Whole electrons as constraints: HSOH⁺ as the S–O bond stretches, (7e, 6o)

The model geometry is planar Cs, with these bond lengths in Å: S–O 1.58; O–H1 0.98; S–H2 1.37. Angles: H1–O–S 113°, H2–S–O 95°. Dihedral: H1–O–S–H2 180°. From there S–O is set to r = 1.58, 3.2, 4 and 5.1 Å, the pieces moving rigidly. At each point H is the Coulomb Hamiltonian of 7 electrons in the 6 active orbitals of a ²A″ CASSCF/cc-pVDZ solution, with 9 inner orbitals (8 a′, 1 a″) kept full. This finite model is defined by its integrals in double precision, and its lower bounds say nothing about the continuum.

The active orbitals are rotated to diagonalize their Löwdin population on one side of the bond, A (O and H1), assigned to A if that exceeds ½, and made natural within each side. At 5.1 Å, A has orbitals 1, 2, 3 and 4 of these (Cs labels):
1 (a″): O 2pπ
2 (a′): σ(O–H1); O 2p 66%, H1 1s 30%
3 (a′): O 2p
4 (a′): σ*(O–H1); H1 1s 60%, O 2p 23%
5 (a′): S 3p
6 (a″): S 3pπ

E(r) is H's lowest doublet eigenvalue, in millihartree (mEh) from −473.272 hartree, and the stretching energy is E(5.1 Å) − E(1.58 Å). Do the density-matrix lower bounds share out fractions of an electron, and what does it buy to forbid that?

Energy bounds are rounded outwards (lower ones down, upper ones up). The gaps and percentages that follow come from the printed numbers.

⟨H⟩ is linear in the one- and two-electron density matrices (the moments), so its minimum under conditions that every state obeys is a lower bound, here certified in interval arithmetic. The minimizing moments are called the optimum. With annihilators a, occupations n = a†a and their total N, ⟨B†B⟩ ≥ 0 for any linear combination B of monomials aa (D), a†a† (Q) or a†a (G). For aaa (T1) or a†aa (T2), the three-electron terms cancel in ⟨B†B + BB†⟩ ≥ 0. With S_z = S = 1/2, the sum rules are ⟨X(N↑ − 4)⟩ = ⟨X(N↓ − 3)⟩ = ⟨XS₊⟩ = 0 for X = 1 or a†a.

A count K, meaning a sum of occupations with integer coefficients, has integer eigenvalues, so ⟨(K − j)(K − j − 1)⟩ ≥ 0 for every whole j. This cut is linear in the moments. It says that if ⟨K⟩ has the fractional part f, then K's variance is at least f(1 − f), where G only asks for 0.

Full CI gives a numerically exact trial state Ψ, and a stretching energy of 109.646 mEh. Each lower bound below is followed by its gap to the trial energy, as a share of that. N_A counts the active electrons on A, and is listed by its mean and variance (rounded and uncertified). A ! marks a variance that no state could have.
r | E ≤ | N_A in Ψ | E ≥ by DQG | its N_A | E ≥ by DQG+T1+T2 | its N_A
1.58 Å | −0.134 | 4.869, 0.483 | −3.07 (2.7%) | 4.865, 0.470 | −0.335 (0.18%) | 4.868, 0.481
3.2 Å | 102.542 | 4.992, 0.011 | 80.1 (20%) | 4.758, 0.009 ! | 94.91 (7.0%) | 4.743, 0.034 !
4 Å | 107.381 | 4.999, 0.001 | 78.5 (26%) | 4.732, 0.001 ! | 93.27 (13%) | 4.670, 0.019 !
5.1 Å | 109.512 | 5.000, 0.000 | 75.3 (31%) | 4.714, 0.000 ! | 89.55 (18%) | 4.639, 0.014 !
So at 5.1 Å, DQG and DQG+T1+T2 share the charge between the sides as no state or mixture of states could.

At 5.1 Å, Ψ has the leading weights |221011⟩ 0.987, |201211⟩ 0.011, |211111⟩ 0.0016 (digits are occupations), and the mean occupations 2.00, 1.98, 1.00, 0.02, 1.00, 1.00. The DQG optimum has 1.34, 1.97, 1.38, 0.03, 1.15, 1.14. A search over coefficients 0 and ±1 now adds, at first one at a time, cuts that are violated by over 0.001 (n with no arrow counts both spins). Each line describes the optimum under the cuts above it, only the first few are shown, and a sum marked ≈ was taken before rounding. From DQG, each line's cut is the best of up to six tried, except an opening one for N_A.

From DQG, where E ≥ 75.3:
K = N_A = n₁ + n₂ + n₃ + n₄ has the mean 1.336 + 1.972 + 1.378 + 0.028 ≈ 4.714 and, from its terms' variances and covariances, the variance 0.224 + 0.052 + 0.236 + 0.052 + 2(0.003 − 0.230 − 0.003 − 0.003 − 0.052 + 0.004) ≈ 0.000, below 0.714×0.286 = 0.204 (in Ψ, 5.000 and 0.000). Imposing ⟨(K − 4)(K − 5)⟩ ≥ 0 gives E ≥ 107.710, with 95% of the gap closed.
K = n₁↑ + n₂↓ + n₃↓ + n₄↑ + n₅ + n₆ − n₂↑ − n₄↓ has the mean 3.6631 and the variance 0.2195, below 0.6631×0.3369 = 0.2234 (in Ψ, 3.6661 and 0.2247). Imposing ⟨(K − 3)(K − 4)⟩ ≥ 0 gains next to nothing.

From DQG+T1+T2, where E ≥ 89.55:
K = N_A = n₁ + n₂ + n₃ + n₄ has the mean 4.639 and the variance 0.014, below 0.639×0.361 = 0.231 (in Ψ, 5.000 and 0.000). Imposing ⟨(K − 4)(K − 5)⟩ ≥ 0 gives E ≥ 109.504, with 99.96% of the gap closed.

At 3.2 Å, the orbitals are 1 [O 2pπ, a″], 2 [σ(O–H1), a′], 3 [O 2p, a′], 4 [σ*(O–H1), a′], 5 [S 3p, a′] and 6 [S 3pπ, a″], with the first 4 on A. Ψ has the leading weights |221011⟩ 0.977, |201211⟩ 0.011, |220021⟩ 0.0082, |211111⟩ 0.0015, and the mean occupations 2.00, 1.98, 0.99, 0.02, 1.01, 1.00. The DQG optimum has 1.38, 1.97, 1.38, 0.03, 1.12, 1.12. Another doublet lies within 1 mEh of Ψ, so a difference in occupations need not be an error.

From DQG, where E ≥ 80.1:
K = N_A = n₁ + n₂ + n₃ + n₄ has the mean 1.382 + 1.973 + 1.377 + 0.027 ≈ 4.758 and, from its terms' variances and covariances, the variance 0.237 + 0.052 + 0.241 + 0.052 + 2(−0.005 − 0.235 + 0.002 + 0.005 − 0.052 − 0.002) ≈ 0.009, below 0.758×0.242 = 0.183 (in Ψ, 4.992 and 0.011). Imposing ⟨(K − 4)(K − 5)⟩ ≥ 0 gives E ≥ 98.40, with 82% of the gap closed.
K = n₃ + n₅ − n₂↓ − n₄↓ has the mean 1.223 and the variance 0.163, below 0.223×0.777 = 0.173 (in Ψ, 1.001 and 0.004). Imposing ⟨(K − 1)(K − 2)⟩ ≥ 0 gains next to nothing.

From DQG+T1+T2, where E ≥ 94.91:
K = N_A = n₁ + n₂ + n₃ + n₄ has the mean 4.743 and the variance 0.034, below 0.743×0.257 = 0.191 (in Ψ, 4.992 and 0.011). Imposing ⟨(K − 4)(K − 5)⟩ ≥ 0 gives E ≥ 102.144, with 95% of the gap closed.

The lower bounds after up to 17 such cuts each (at most 12 a round), with the share of each gap that the cut for N_A alone closes, and that all of them close (– if the search found none violated by over 0.001 at the start, or there was no gap):
r | DQG and cuts | N_A alone | all cuts | DQG+T1+T2 and cuts | N_A alone | all cuts
1.58 Å | −3.06 (2.7%) | – | 0.3% | −0.335 (0.18%) | – | –
3.2 Å | 98.43 (3.8%) | 82% (E ≥ 98.40) | 82% | 102.144 (0.36%) | 95% (E ≥ 102.144) | 95%
4 Å | 105.24 (2.0%) | 93% (E ≥ 105.23) | 93% | 107.338 (0.039%) | 99.7% (E ≥ 107.338) | 99.7%
5.1 Å | 107.726 (1.6%) | 95% (E ≥ 107.710) | 95% | 109.504 (0.0073%) | 99.96% (E ≥ 109.504) | 99.96%

At 5.1 Å, DQG with cuts (17 s, the whole search included) is tighter than DQG+T1+T2 without (4.0 s). In this orbital space the stretching energy is at least 75.3 − (−0.134) = 75.434 mEh by DQG, and at least 109.504 − (−0.134) = 109.638 by DQG+T1+T2 and cuts.